Barta's rule for the spin-1/2 XXZ model on a graph of six sites and eleven bonds

The bonds ⟨ij⟩ are 1–2, 1–3, 1–4, 2–3, 2–4, 2–5, 3–5, 3–6, 4–5, 4–6, 5–6. H = Σ J [SᵢˣSⱼˣ + SᵢʸSⱼʸ + Δ SᵢᶻSⱼᶻ], in the sector whose total Sᶻ is N below its maximum. Does Barta's rule, that E₀ ≥ min Hψ/ψ for positive ψ, apply to the lowest level E₀ of the sector named? Enclose that level.
  (a) N = 2; J = 4; Δ = −1/2; even under the site swap (1 6)(2 5)(3 4) and even under the site swap (1 6)(2 5)
  (b) N = 2; J = 4; Δ = 1; even under the site swap (1 6)(2 5)(3 4) and even under the site swap (1 6)(2 5)
  (c) N = 2; J = 4; Δ = 0; even under the site swap (1 6)(2 5)(3 4) and even under the site swap (1 6)(2 5)

Bounds are rounded outwards (lower ones down, upper ones up). Percentages come from the rounded numbers as printed.

(a) The amplitudes (with their weights) are ψ₁ on ↓↓↑↑↑↑ (2), ψ₂ on ↓↑↓↑↑↑ (4), ψ₃ on ↓↑↑↑↓↑ (2), ψ₄ on ↓↑↑↑↑↓ (1), ψ₅ on ↑↓↓↑↑↑ (4), ψ₆ on ↑↓↑↑↓↑ (1), ψ₇ on ↑↑↓↓↑↑ (1). The weight w counts the configurations that share an amplitude, up to a sign. H is symmetric for the squared norm Σ wψ², and ⟨H⟩ = Σ wψ(Hψ)/Σ wψ². Now
  (Hψ)₁ = −(1/2)ψ₁ + 4ψ₂ + 2ψ₃ + 4ψ₅
  (Hψ)₂ = 2ψ₁ − (1/2)ψ₂ + 2ψ₃ + 2ψ₄ + 2ψ₅ + 2ψ₇
  (Hψ)₃ = 2ψ₁ + 4ψ₂ + (3/2)ψ₃ + 2ψ₄ + 4ψ₅ + 2ψ₆
  (Hψ)₄ = 8ψ₂ + 4ψ₃ + (1/2)ψ₄
  (Hψ)₅ = 2ψ₁ + 2ψ₂ + 2ψ₃ + (5/2)ψ₅ + 2ψ₆ + 2ψ₇
  (Hψ)₆ = 4ψ₃ + 8ψ₅ + (1/2)ψ₆
  (Hψ)₇ = 8ψ₂ + 8ψ₅ + (5/2)ψ₇
The rule needs every off-diagonal element of H to be negative or zero. Around ψ₂ → ψ₁ → ψ₃ → ψ₂ the elements are 2, 2, 4. An odd number are positive, and changing the signs of amplitudes keeps the elements' product. So they cannot all be made negative, and the rule does not apply.

For an upper bound, ψ = (7, −8, 1, 9, −3, 3, 10) has Hψ = (−91/2, 52, −9/2, −111/2, 37/2, −37/2, −63) and ⟨H⟩ = (−637 − 1664 − 9 − 999/2 − 222 − 111/2 − 630)/(98 + 256 + 2 + 81 + 36 + 9 + 100) = −1239/194 ≤ −6.3865. Yet (2, 2, 3, 1, 3, 3, 3) goes to (25, 23, 73/2, 57/2, 67/2, 75/2, 95/2), from which the rule would give the false E₀ ≥ 67/6.

Making every off-diagonal element negative can only lower E₀, as replacing ψ by |ψ| shows, and then the rule holds. That matrix maps (10, 10, 11, 11, 8, 10, 11) to (−99, −107, −235/2, −237/2, −84, −103, −233/2), so E₀ ≥ −237/22 ≥ −10.7728. Completing squares keeps the signs:
  ⟨ψ|H + 13/2|ψ⟩ = (1/7)(8ψ₂ + 4ψ₃ + 7ψ₄)² + (1/7)(4ψ₃ + 8ψ₅ + 7ψ₆)² + (1/9)(8ψ₂ + 8ψ₅ + 9ψ₇)² + (4/3)(3ψ₁ + 2ψ₂ + ψ₃ + 2ψ₅)² + (8/1197)(19ψ₂ + 6ψ₃ − 35ψ₅)² + (36/3059)(8ψ₃ + 23ψ₅)² + (628/69)ψ₃² ≥ 0,
so E₀ ≥ −13/2.

Hence −6.5 ≤ E₀ ≤ −6.3865, a gap of 1.9% of the trial energy's depth below the best unsymmetrized configuration (at −1/2). Numerically (uncertified) E₀ ≈ −6.3910, so the lower bound has 96% of the slack.

(b) Now
  (Hψ)₁ = ψ₁ + 4ψ₂ + 2ψ₃ + 4ψ₅
  (Hψ)₂ = 2ψ₁ + ψ₂ + 2ψ₃ + 2ψ₄ + 2ψ₅ + 2ψ₇
  (Hψ)₃ = 2ψ₁ + 4ψ₂ − 3ψ₃ + 2ψ₄ + 4ψ₅ + 2ψ₆
  (Hψ)₄ = 8ψ₂ + 4ψ₃ − ψ₄
  (Hψ)₅ = 2ψ₁ + 2ψ₂ + 2ψ₃ + ψ₅ + 2ψ₆ + 2ψ₇
  (Hψ)₆ = 4ψ₃ + 8ψ₅ − ψ₆
  (Hψ)₇ = 8ψ₂ + 8ψ₅ − 5ψ₇
Around ψ₂ → ψ₁ → ψ₃ → ψ₂ the elements are 2, 2, 4, so again the rule does not apply.

For an upper bound, ψ = (2, −3, 2, 2, −3, 2, 12) has Hψ = (−18, 27, −18, −18, 27, −18, −108) and ⟨H⟩ = (−72 − 324 − 72 − 36 − 324 − 36 − 1296)/(8 + 36 + 8 + 4 + 36 + 4 + 144) = −9. Yet (1, 1, 1, 1, 1, 1, 1) goes to (11, 11, 11, 11, 11, 11, 11), from which the rule would give the false E₀ ≥ 11.

With its off-diagonal elements made negative, H maps (3, 3, 5, 4, 3, 4, 6) to (−31, −39, −61, −48, −39, −48, −78), so E₀ ≥ −13. Better,
  ⟨ψ|H + 9|ψ⟩ = 4(2ψ₂ + 2ψ₅ + ψ₇)² + 2(2ψ₂ + ψ₃ + 2ψ₄)² + 2(ψ₃ + 2ψ₅ + 2ψ₆)² + 2(ψ₁ + ψ₂ + 2ψ₃ + ψ₅)² + 2(3ψ₁ + ψ₂ + ψ₅)² + 12(ψ₂ − ψ₅)² ≥ 0,
so E₀ ≥ −9. The bounds meet, so E₀ = −9.

(c) Now
  (Hψ)₁ = 4ψ₂ + 2ψ₃ + 4ψ₅
  (Hψ)₂ = 2ψ₁ + 2ψ₃ + 2ψ₄ + 2ψ₅ + 2ψ₇
  (Hψ)₃ = 2ψ₁ + 4ψ₂ + 2ψ₄ + 4ψ₅ + 2ψ₆
  (Hψ)₄ = 8ψ₂ + 4ψ₃
  (Hψ)₅ = 2ψ₁ + 2ψ₂ + 2ψ₃ + 2ψ₅ + 2ψ₆ + 2ψ₇
  (Hψ)₆ = 4ψ₃ + 8ψ₅
  (Hψ)₇ = 8ψ₂ + 8ψ₅
Around ψ₂ → ψ₁ → ψ₃ → ψ₂ the elements are 2, 2, 4, so again the rule does not apply.

For an upper bound, ψ = (3, −4, 1, 4, −2, 2, 7) has Hψ = (−22, 26, −6, −28, 14, −12, −48) and ⟨H⟩ = (−132 − 416 − 12 − 112 − 112 − 24 − 336)/(18 + 64 + 2 + 16 + 16 + 4 + 49) = −88/13 ≤ −6.7692. Yet (2, 2, 3, 1, 3, 3, 3) goes to (26, 24, 32, 28, 32, 36, 40), from which the rule would give the false E₀ ≥ 32/3.

With its off-diagonal elements made negative, H maps (7, 8, 10, 10, 7, 9, 11) to (−80, −90, −112, −104, −76, −96, −120), so E₀ ≥ −80/7 ≥ −11.4286. Better,
  ⟨ψ|H + 7|ψ⟩ = (1/7)(8ψ₂ + 4ψ₃ + 7ψ₄)² + (1/7)(4ψ₃ + 8ψ₅ + 7ψ₆)² + (1/7)(8ψ₂ + 8ψ₅ + 7ψ₇)² + (2/7)(7ψ₁ + 4ψ₂ + 2ψ₃ + 4ψ₅)² + (4/63)(9ψ₂ + 2ψ₃ − 10ψ₅)² + (4/6741)(38ψ₃ + 107ψ₅)² + (5374/749)ψ₃² ≥ 0,
so E₀ ≥ −7.

Hence −7 ≤ E₀ ≤ −6.7692, a gap of 3.4% of the trial energy's depth below the best unsymmetrized configuration (at 0). Numerically E₀ ≈ −6.7830, so the lower bound has 94% of the slack.